Ground-state phase diagram of the 3-state Potts model on the star lattice

The infinite star lattice has sites (0,−5), (−5,0), (5,0), (3,1), (1,3), (0,5), repeated with periods (4,4) and (−4,8), with metric R² = x² + xy + y². Each site has one of 3 colours s, and H = Σ J δ(sᵢ, sⱼ), counting each pair once, with couplings labelled by symmetry class.

class | R² | example | pairs per site
1 | 3 | (5,0) to (3,1) | 1
2 | 4 | (3,1) to (1,3) | 1/2
4 | 25 | (5,0) to (0,5) | 1

Bound the ground-state energy per site, E₀, for all real J₁, J₂ and J₄.

With spatial averages P = ⟨δ(sᵢ, sⱼ)⟩, the energy per site is E = J₁P₁ + (1/2)J₂P₂ + J₄P₄. An inequality that holds in every state of a small cluster can be averaged over all the cluster's symmetry images. That makes it a linear constraint on these moments in any configuration, periodic or not. Below, a, b, c, … are the values on a cluster's sites, in order, and brackets give the classes of their pairs.

On the 4-site cluster a (5,0), b (3,1), c (1,3), d (0,5) [ab, cd in class 1; bc in 2; da in 4], one of a = b, b = c, c = d, d ≠ a must fail. Their failure rates obey 2(1 − P₁) + (1 − P₂) + (P₄) ≥ 1, or L₁ = 2 − 2P₁ − P₂ + P₄ ≥ 0.
On the 4-site cluster a (1,3), b (0,5), c (5,0), d (3,1) [ab, cd in 1; da in 2; bc in 4], one of a = b, b = c, c = d, d ≠ a must fail. Their failure rates obey 2(1 − P₁) + (1 − P₄) + (P₂) ≥ 1, or L₂ = 2 − 2P₁ + P₂ − P₄ ≥ 0.
On (5,0), (3,1), (0,5) [ab in 1; bc in a further class 3, with R² = 13; ac in 4], weights 1, 1, −1 give ⟨Σ N²⟩ = 3 + 2P₁ − 2P₄ − 2P₃ ≥ 1, or 1 + P₁ − P₄ − P₃ ≥ 0. Here N is the total weight of the sites of one colour, and 3 integers with a given sum have the least Σ N² when as equal as possible. On a (4,−1), b (5,0), c (3,1), d (1,3) [ab, ac, bc in 1; cd in 2; ad, bd in 3], unit weights give ⟨Σ N²⟩ = 4 + 6P₁ + 2P₂ + 4P₃ ≥ 4+1+1, or −1 + 3P₁ + P₂ + 2P₃ ≥ 0. Adding these two with weights 2 and 1 cancels P₃ and leaves L₃ = 1 + 5P₁ + P₂ − 2P₄ ≥ 0.

These, with the obvious P₁ ≥ 0, P₂ ≥ 0, 1 − P₂ ≥ 0, P₄ ≥ 0 and 1 − P₄ ≥ 0, enclose a polytope with 9 vertices. As E is linear, its least value at a vertex bounds E₀ from below.

vertex | k with Lₖ = 0 | P₁ | P₂ | P₄ | E
I | 1, 2 | 1 | 1 | 1 | (2J₁ + J₂ + 2J₄)/2
II | 1, 2 | 1 | 0 | 0 | J₁
III | – | 0 | 1 | 0 | J₂/2
IV | 3 | 0 | 0 | 1/2 | J₄/2
V | – | 0 | 0 | 0 | 0
VI | 1 | 1/2 | 1 | 0 | (J₁ + J₂)/2
VII | 3 | 0 | 1 | 1 | (J₂ + 2J₄)/2
VIII | 2 | 1/2 | 0 | 1 | (J₁ + 2J₄)/2
IX | 3 | 1/5 | 0 | 1 | (J₁ + 5J₄)/5

Periodic structures realize these:
I: colour 1 everywhere.
II: colour 1 where x − y ≡ 1 mod 3; otherwise colour 2 (6-site cell).
III: colour 1 where 4x − y ≡ 1, 11 mod 12; colour 2 for 5, 7; otherwise colour 3 (6-site cell).
IV: colour 1 where 4x − y ≡ 7, 8 mod 12; colour 2 for 4, 11; otherwise colour 3 (6-site cell).
V: colour 1 where 5x + y ≡ 1, 7, 17, 23 mod 24; colour 2 for 4, 8, 11, 19; otherwise colour 3 (12-site cell).
VI: colour 1 at (4,−3), (4,−1), (5,0), (7,0), (3,1), (1,3); colour 2 at (1,−4), (3,−4), (−1,−3), (−3,−1), (0,5), (0,7); otherwise colour 3, with periods (12,0), (0,12) (18-site cell).
VII: colour 1 where x ≡ 0, 5, 7 mod 12; colour 2 for 1, 3, 8; otherwise colour 3 (18-site cell).

No structure was found for VIII or IX, so the bounds do not meet everywhere. At J₁ = 1, J₂ = 1, J₄ = −1, for example, IX and VII give −4/5 ≤ E₀ ≤ −1/2, a gap of 20% of the range of the realized vertices' energies, −1/2 to 1. A structure found away from the vertices narrows this gap. A realized vertex is a ground state wherever no adjacent vertex (in brackets) is lower:
I: J₂ + 2J₄ ≤ 0 (II), J₁ + 2J₄ ≤ 0 (VI), J₁ ≤ 0 (VII), J₁ + J₂ ≤ 0 (VIII).
II: J₂ + 2J₄ ≥ 0 (I), J₁ ≤ 0 (V), J₂ ≥ J₁ (VI), 2J₄ ≥ J₁ (VIII).
III: J₂ ≤ 0 (V), J₁ ≥ 0 (VI), J₄ ≥ 0 (VII).
IV: J₄ ≤ 0 (V), J₂ + J₄ ≥ 0 (VII), 2J₁ + 5J₄ ≥ 0 (IX).
V: J₁ ≥ 0 (II), J₂ ≥ 0 (III), J₄ ≥ 0 (IV).
VI: J₁ + 2J₄ ≥ 0 (I), J₁ ≥ J₂ (II), J₁ ≤ 0 (III).
VII: J₁ ≥ 0 (I), J₄ ≤ 0 (III), J₂ + J₄ ≤ 0 (IV), 2J₁ ≥ 5J₂ (IX).

The last table starts from the box in which each moment has its own range, and admits the Lₖ by cluster size. It counts the region's vertices and those that a structure realizes. The searches whose results were kept took 0.05 s, with candidate clusters and inequalities already listed.

inequalities | vertices | realized | relative volume
none | 8 | 5 | 1.22
up to 4 sites | 9 | 7 | 1.00